The mixture A₅B₅C₂ in a two-dimensional trap, with Gaussian forces

Five bosons A of mass 2, five bosons B of mass 2 and two bosons C of mass 1 move in ℝ², each with p²/2m + ½mx² (ħ = ω = 1). A pair at distance r has V = 0 for AA, V = −0.6 exp(−r²/2.25) for AB, V = 0.8 exp(−r²/2.25) for AC, V = 0 for BB, V = −0.2 exp(−r²/2.25) for BC and V = 0.2 exp(−r²/2.25) for CC. E is the ground-state energy.

Bounds, including those on the pairs' levels, are rounded outwards (lower ones down, upper ones up). The gap and percentages come from the printed numbers.

The total mass is 10 + 10 + 2 = 22. Post's identity makes H − 1 a sum of pair terms ½wp² + ½kr² + V, with k = mm′/22 and w = (m + m′)²/(22mm′). Bazley's projection certifies their levels.
pair | number | k | w | √(wk) | first order | level ≥
AA | 10 | 2/11 | 2/11 | 0.1818 | 0.1818 + 0 | 0.1818
AB | 25 | 2/11 | 2/11 | 0.1818 | 0.1818 − 0.4154 | −0.2681
AC | 10 | 1/11 | 9/44 | 0.1364 | 0.1364 + 0.4800 | 0.4346
BB | 10 | 2/11 | 2/11 | 0.1818 | 0.1818 + 0 | 0.1818
BC | 10 | 1/11 | 9/44 | 0.1364 | 0.1364 − 0.1200 | 0.0083
CC | 1 | 1/22 | 2/11 | 0.09091 | 0.0909 + 0.1059 | 0.1794
So E ≥ 1 + 10 × 0.1818 − 25 × 0.2681 + 10 × 0.4346 + 10 × 0.1818 + 10 × 0.0083 + 0.1794 = 2.5419.

The internal kinetic energy of A₅, B₅ and C₂ can be reshared, since any normalized mix of pᵢ − P/N, pⱼ − P′/N′ and two species' relative momentum is conjugate to r, with P and P′ their total momenta. A share s from N bosons of total mass M gives like pairs w = 4s/M, and n unlike pairs √w = Σ√(s(N − 1)²/Mn) + √((M + M′)²/22MM′n). A gives 0.264 (was 5/11) to AA, 0.702 (was 5/11) to AB and 0.034 (was 1/11) to AC; B gives 0.662 (was 5/11) to AB, 0.248 (was 5/11) to BB and 0.09 (was 1/11) to BC; C gives 0.258 (was 5/11) to AC, 0.716 (was 5/11) to BC and 0.026 (was 1/11) to CC (0.98 s to optimize).
pair | w, rounded down | √(wk) | first order | level ≥
AA | 0.264 × 2/5 ≥ 0.10560 | 0.13856 | 0.1386 + 0 | 0.1385
AB | [√(0.702 × 8/125) + √(0.662 × 8/125) + √(2/275)]² ≥ 0.25308 | 0.2145 | 0.2145 − 0.3936 | −0.2140
AC | [√(0.034 × 4/25) + √(0.258 × 1/20) + √(9/275)]² ≥ 0.13560 | 0.1110 | 0.1110 + 0.5185 | 0.4148
BB | 0.248 × 2/5 ≥ 0.099200 | 0.1342995 | 0.1343 + 0 | 0.1342
BC | [√(0.09 × 4/25) + √(0.716 × 1/20) + √(9/275)]² ≥ 0.24021 | 0.1478 | 0.1478 − 0.1161 | 0.0238
CC | 0.026 × 2 ≥ 0.052000 | 0.04862 | 0.0486 + 0.1356 | 0.1541
Now E ≥ 1 + 10 × 0.1385 − 25 × 0.2140 + 10 × 0.4148 + 10 × 0.1342 + 10 × 0.0238 + 0.1541 = 2.9171.

From above take exp(−½Σar²), with a = 0.2 for AA, 0.3 for AB, −0.0026 for AC, 0.2 for BB, 0.1 for BC and 0.041 for CC. A pair has ⟨r²⟩ = R and ⟨exp(−r²/2.25)⟩ = (1 + R/2.25)^(−1), where R is its resistance in a network of conductances a. Modes within A have stiffness 5 × 0.2 + 5 × 0.3 − 2 × 0.0026 = 2.4948, within B have stiffness 5 × 0.3 + 5 × 0.2 + 2 × 0.1 = 2.7 and within C have stiffness −5 × 0.0026 + 5 × 0.1 + 2 × 0.041 = 0.569. Energies are rounded up.
pair | R | (1/2)a(1/m + 1/m′) | (1/2)kR | ⟨V⟩ | all such pairs
AA | 2/2.4948 ≈ 0.8017 | 0.1000 | 0.0729 | 0 | 1.7290
AB | (4/5)/2.4948 + (4/5)/2.7 + 1/7.473 ≈ 0.7508 | 0.1500 | 0.0683 | −0.4498 | −5.7875
AC | (4/5)/2.4948 + (1/2)/0.569 + 1/0.8564 ≈ 2.367 | −0.0019 | 0.1076 | 0.3899 | 4.9560
BB | 2/2.7 ≈ 0.7407 | 0.1000 | 0.0674 | 0 | 1.6740
BC | (4/5)/2.7 + (1/2)/0.569 + 1/0.9739 ≈ 2.202 | 0.0750 | 0.1001 | −0.1010 | 0.7410
CC | 2/0.569 ≈ 3.515 | 0.0410 | 0.0799 | 0.0781 | 0.1990
With the centre of mass, E ≤ 4.5115.

So 2.9171 ≤ E ≤ 4.5115. The gap 1.5944 is 9.8% of the trial state's Σ|⟨V⟩| = 16.2, and resharing closed 19% of Post's. Gaussians of the unrounded widths overshoot the reshared levels by totals of 0.0026 for AA, 0.0262 for AB, 1.1134 for AC, 0.0016 for BB, 0.2985 for BC and 0.0113 for CC, leaving 0.1408 for the trial state's extra kinetic energy and rounding. Attraction wins, as E is below the free 12. Without the trap this state has internal energy −1.755 or less, so some of the atoms bind by themselves.

Changing only AB gives:
V for AB | A's share to AB | Post | reshared | upper
0.6 exp(−r²/2.25) | 0.188 | 22.511 | 22.881 | 24.537
−0.3 exp(−r²/2.25) | 0.612 | 8.346 | 8.507 | 10.024
−1.2 exp(−r²/2.25) | 0.805 | −9.699 | −8.761 | −7.075